Lehmann's and Ritz's bounds from two functions for a well between two plateaus

(a) A particle on the line has H = −d²/dx² + V with V = 12 tanh⁴x + tanh³x (ħ²/2m = 1). E₀ < E₁ < … are its levels. Enclose E₀ and E₁ with 2 × 2 matrices.
(b) As in (a), with V = 12 tanh⁴x + 4 tanh³x.

Bounds, including those on roots, are rounded outwards (lower ones down, upper ones up). Percentage gaps come from the rounded numbers as printed.

(a) Put t = tanh x ∈ (−1, 1), so that t′ = 1 − t² and V = 12t⁴ + t³, which tends to 11 on the left and 13 on the right.

Let E₂ mean the edge of the continuum if there is no third level. The Rosen–Morse potential V₀ = 130t²/9 + 5t/9 has levels eₙ = 130/9 − (10/3 − n)² − (25/324)/(10/3 − n)² while 10/3 − n > √10/6, and a continuum from 125/9. Since
  V − V₀ + 71/16 = 12t⁴ + t³ − 130t²/9 − 5t/9 + 71/16 = 12(t² + t/24 − 3/5)² + (t + 1)(79/720 − 47t/720) + 7/900 ≥ 0
min–max gives E₂ ≥ 7271/576 − 71/16 = 4715/576 > 49/6.

Put K = H − 49/6, and take χ₁ = φ = e^(−x/2) sech²x and χ₂ = tφ. Then Kχ₁ = (12t⁴ + t³ − 6t² − 2t − 77/12)φ and Kχ₂ = (12t⁵ + t⁴ − 12t³ − 3t² − 5t/12 + 1)φ. Averaging over the normalized φ², (n + 4)⟨tⁿ⁺¹⟩ = n⟨tⁿ⁻¹⟩ − ⟨tⁿ⟩, so ⟨t⟩ = −1/4, ⟨t²⟩ = 1/4, ⟨t³⟩ = −1/8, ⟨t⁴⟩ = 1/8, ⟨t⁵⟩ = −5/64, ⟨t⁶⟩ = 5/64, ⟨t⁷⟩ = −7/128, ⟨t⁸⟩ = 7/128, ⟨t⁹⟩ = −21/512 and ⟨t¹⁰⟩ = 21/512. Then
  A₁₁ = (χ₁, Kχ₁) = ⟨12t⁴ + t³ − 6t² − 2t − 77/12⟩ = 3/2 − 1/8 − 3/2 + 1/2 − 77/12 = −145/24
  A₁₂ = (χ₁, Kχ₂) = ⟨12t⁵ + t⁴ − 12t³ − 3t² − 5t/12 + 1⟩ = −15/16 + 1/8 + 3/2 − 3/4 + 5/48 + 1 = 25/24
  A₂₂ = (χ₂, Kχ₂) = ⟨12t⁶ + t⁵ − 12t⁴ − 3t³ − 5t²/12 + t⟩ = 15/16 − 5/64 − 3/2 + 3/8 − 5/48 − 1/4 = −119/192
  B₁₁ = (Kχ₁, Kχ₁) = ⟨144t⁸ + 24t⁷ − 143t⁶ − 60t⁵ − 122t⁴ + 67t³/6 + 81t² + 77t/3 + 5929/144⟩ = 63/8 − 21/16 − 715/64 + 75/16 − 61/4 − 67/48 + 81/4 − 77/12 + 5929/144 = 22141/576
  B₁₂ = (Kχ₁, Kχ₂) = ⟨144t⁹ + 24t⁸ − 215t⁷ − 78t⁶ − 15t⁵ + 283t⁴/6 + 173t³/2 + 169t²/12 + 97t/144 − 77/12⟩ = −189/32 + 21/16 + 1505/128 − 195/32 + 75/64 + 283/48 − 173/16 + 169/48 − 97/576 − 77/12 = −6611/1152
  B₂₂ = (Kχ₂, Kχ₂) = ⟨144t¹⁰ + 24t⁹ − 287t⁸ − 96t⁷ + 128t⁶ + 571t⁵/6 + 21t⁴ − 43t³/2 − 839t²/144 − 5t/6 + 1⟩ = 189/32 − 63/64 − 2009/128 + 21/4 + 10 − 2855/384 + 21/8 + 43/16 − 839/576 + 5/24 + 1 = 1213/576
and the overlaps are S = [[1, −1/4], [−1/4, 1/4]]. A is negative definite, with determinant 4085/1536.

Write E = 49/6 − s. Ritz's det(A + sS) = 0 is 288s² − 2472s + 4085 = 0, with roots of at least 6.349 and 2.233. Lehmann's det(B + sA) = 0 is 1176480s² − 10878636s + 21240937 = 0, with roots of at most 6.446 and 2.802. The latter is Ritz's method for 1/K on the vectors Kχ, and gives lower bounds on E₀ and E₁, since K has no third negative level.

So 1.720 ≤ E₀ ≤ 1.818 and 5.364 ≤ E₁ ≤ 5.934, gaps of 2.5% and 15% of the numerical spacing. The uncertified numerical values are 1.7635 and 5.6571.

(b) Put t = tanh x ∈ (−1, 1), so that t′ = 1 − t² and V = 12t⁴ + 4t³, which tends to 8 on the left and 16 on the right.

The Rosen–Morse potential V₀ = 130t²/9 + 20t/9 has levels eₙ = 130/9 − (10/3 − n)² − (100/81)/(10/3 − n)² while 10/3 − n > √10/3, and a continuum from 110/9. Since
  V − V₀ + 24/5 = 12t⁴ + 4t³ − 130t²/9 − 20t/9 + 24/5 = 12(t² + t/6 − 5/8)² + (2/9)(t + 5/8)² + 37/1440 ≥ 0
min–max gives E₂ ≥ 431/36 − 24/5 = 1291/180 > 43/6.

Put K = H − 43/6, and take χ₁ = φ = e^(−x/2) sech²x and χ₂ = tφ. Then Kχ₁ = (12t⁴ + 4t³ − 6t² − 2t − 65/12)φ and Kχ₂ = (12t⁵ + 4t⁴ − 12t³ − 3t² + 7t/12 + 1)φ. Averaging over the normalized φ², (n + 4)⟨tⁿ⁺¹⟩ = n⟨tⁿ⁻¹⟩ − ⟨tⁿ⟩, so ⟨t⟩ = −1/4, ⟨t²⟩ = 1/4, ⟨t³⟩ = −1/8, ⟨t⁴⟩ = 1/8, ⟨t⁵⟩ = −5/64, ⟨t⁶⟩ = 5/64, ⟨t⁷⟩ = −7/128, ⟨t⁸⟩ = 7/128, ⟨t⁹⟩ = −21/512 and ⟨t¹⁰⟩ = 21/512. Then
  A₁₁ = (χ₁, Kχ₁) = ⟨12t⁴ + 4t³ − 6t² − 2t − 65/12⟩ = 3/2 − 1/2 − 3/2 + 1/2 − 65/12 = −65/12
  A₁₂ = (χ₁, Kχ₂) = ⟨12t⁵ + 4t⁴ − 12t³ − 3t² + 7t/12 + 1⟩ = −15/16 + 1/2 + 3/2 − 3/4 − 7/48 + 1 = 7/6
  A₂₂ = (χ₂, Kχ₂) = ⟨12t⁶ + 4t⁵ − 12t⁴ − 3t³ + 7t²/12 + t⟩ = 15/16 − 5/16 − 3/2 + 3/8 + 7/48 − 1/4 = −29/48
  B₁₁ = (Kχ₁, Kχ₁) = ⟨144t⁸ + 96t⁷ − 128t⁶ − 96t⁵ − 110t⁴ − 58t³/3 + 69t² + 65t/3 + 4225/144⟩ = 63/8 − 21/4 − 10 + 15/2 − 55/4 + 29/12 + 69/4 − 65/12 + 4225/144 = 4315/144
  B₁₂ = (Kχ₁, Kχ₂) = ⟨144t⁹ + 96t⁸ − 200t⁷ − 132t⁶ − 6t⁵ + 104t⁴/3 + 143t³/2 + 109t²/12 − 743t/144 − 65/12⟩ = −189/32 + 21/4 + 175/16 − 165/16 + 15/32 + 13/3 − 143/16 + 109/48 + 743/576 − 65/12 = −3469/576
  B₂₂ = (Kχ₂, Kχ₂) = ⟨144t¹⁰ + 96t⁹ − 272t⁸ − 168t⁷ + 134t⁶ + 302t⁵/3 + 3t⁴ − 55t³/2 − 815t²/144 + 7t/6 + 1⟩ = 189/32 − 63/16 − 119/8 + 147/16 + 335/32 − 755/96 + 3/8 + 55/16 − 815/576 − 7/24 + 1 = 1147/576
and the overlaps are S = [[1, −1/4], [−1/4, 1/4]]. A is negative definite, with determinant 367/192.

Write E = 43/6 − s. Ritz's det(A + sS) = 0 is 36s² − 264s + 367 = 0, with roots of at least 5.469 and 1.863. Lehmann's det(B + sA) = 0 is 211392s² − 1640928s + 2587753 = 0, with roots of at most 5.562 and 2.202.

So 1.604 ≤ E₀ ≤ 1.698 and 4.964 ≤ E₁ ≤ 5.304, gaps of 2.6% and 9.4% of the numerical spacing. The uncertified numerical values are 1.6458 and 5.2579.